How a Zeeman field on N polarizes the rest of HNSe

HNSe lies in the yz plane, with z pointing from N to Se and H on the +y side. It has N–H = 1.03 Å, N–Se = 1.72 Å and ∠HNSe = 108°. Ĥ is the Coulomb Hamiltonian of 12 electrons (30 more are frozen) in 9 orbitals: 12a′² 13a′² 14a′² 15a′² 5a″² 16a′² of Hartree–Fock (RHF) in cc-pVDZ, and the 3 virtual combinations closest to the STO-3G space. Its rounded integrals define a finite-basis problem, not the continuum one. Energies are in Eh, with totals counted from E(RHF) = −2454.755 Eh. The Fock levels are 12a′ −1.176 (62% on N), 13a′ −0.833 (60% on Se), 14a′ −0.609 (56% on N), 15a′ −0.501 (61% on N), 5a″ −0.429 (52% on Se), 16a′ −0.333 (86% on Se), 6a″ 0.064 (52% on N), 17a′ 0.350 (58% on Se) and 18a′ 0.561 (57% on H). Percentages are uncertified weights of orbitals on atoms and, below, of vectors in excitations i → a of the RHF determinant (only the largest are listed).

ψ is the lowest of 1316 ¹A′ states (in Cs), with energy E₀. Let O_b be the valence spin S_z on atom b, in Löwdin-orthogonalized projections of the valence STO-3G functions. Adding −εO_a to Ĥ, where a is N, changes ⟨O_b⟩ by εR_b to first order. Bound R_b, first when b is H. Bounds are rounded outwards. Widths are taken from the printed bounds; other table entries, intermediate steps and diagnostics use unrounded values.

As an exception, the self-response's ratio to the uncoupled one comes from the printed numbers. Its range is rounded outwards.

R_b = 2⟨f|K⁻¹|g⟩, where K = Ĥ − E₀, and f and g are O_aψ and O_bψ, both triplets. An untimed diagonalization, then verified, supplies ψ and the gap in K ⪰ Δ for each symmetry in which f has a part:
symmetry | states | lowest state | Δ | f consists of | ‖f‖ | ‖g‖ | ⟨f, g⟩
³A′ | 1680 | 96% 5a″ → 6a″ | 0.128 | 37% 5a″ → 6a″ and 13% 12a′ → 17a′ | 0.701 | 0.3789 | −0.1516

For any x and y, with residuals r = f − Kx and s = g − Ky, J = ⟨f, y⟩ + ⟨x, s⟩ is off by ⟨r|K⁻¹|s⟩. As ‖2K⁻¹ − 1/Δ‖ ≤ 1/Δ, R_b lies in 2J + (⟨r, s⟩ ± ‖r‖‖s‖)/Δ (Barnsley–Robinson). With x = y = 0 this is (−0.1516 ± 0.7010×0.3789)/0.128 ≈ [−3.26, 0.90]. Taking x = f/ω, with f's mean excitation energy ω = 0.423, and y likewise, gives −0.4638 + (−0.02672 ± 0.5307×0.1286)/0.128 ≈ [−1.21, −0.13]. Later rows make J stationary in larger spaces: the span of O_cψ over all atoms c, or excitations of the determinant. Widths are relative to the uncertified R_b = −0.567.
x and y | dimension | ms | 2J | centre shift | ± | R_b | relative width | R_a
x = y = 0 | 0 | 8 | 0 | −1.184 | 2.075 | [−3.26, 0.90] | 734% | [0.00, 7.68]
x ∝ f, y ∝ g | 1 | 14 | −0.464 | −0.209 | 0.533 | [−1.21, −0.13] | 190% | [2.32, 6.73]
span of all O_cψ | 2 | 12 | −0.477 | −0.156 | 0.556 | [−1.19, −0.07] | 198% | [2.63, 7.48]
singles | 11 | 26 | −0.425 | −0.808 | 1.897 | [−3.13, 0.67] | 670% | [3.07, 15.92]
up to doubles | 107 | 27 | −0.426 | −0.803 | 1.861 | [−3.09, 0.64] | 658% | [3.15, 15.97]
up to triples | 502 | 35 | −0.561 | −0.061 | 0.131 | [−0.76, −0.49] | 48% | [4.32, 5.13]
up to quadruples | 1147 | 87 | −0.562 | −0.048 | 0.092 | [−0.71, −0.51] | 35% | [4.33, 4.93]
up to quintuples | 1590 | 160 | −0.566653 | −0.000099 | 0.000234 | [−0.56699, −0.56651] | 0.085% | [4.3588, 4.3602]

The 2 vectors made from the correlated ψ give an interval 3.3 times narrower than the 107 excitations of the determinant.

For all atoms, beside the uncertified sum over uncoupled RHF orbitals:
b | bonds from N | ⟨f, g⟩ | uncoupled | x ∝ f, y ∝ g | span of all O_cψ | up to quintuples | first of all the trial spaces to fix the sign
N | 0 | 0.4914 | 0.906 | [2.32, 6.73] | [2.63, 7.48] | [4.3588, 4.3602] | x ∝ f, y ∝ g
Se | 1 | −0.3399 | −0.730 | [−5.99, −1.54] | [−6.75, −2.09] | [−3.7934, −3.7921] | x ∝ f, y ∝ g
H | 1 | −0.1516 | −0.177 | [−1.21, −0.13] | [−1.19, −0.07] | [−0.56699, −0.56651] | x ∝ f, y ∝ g

The signs provably alternate with the number of bonds. By the best bounds on R_a, the self-response is 4.81 to 4.82 times the uncoupled one.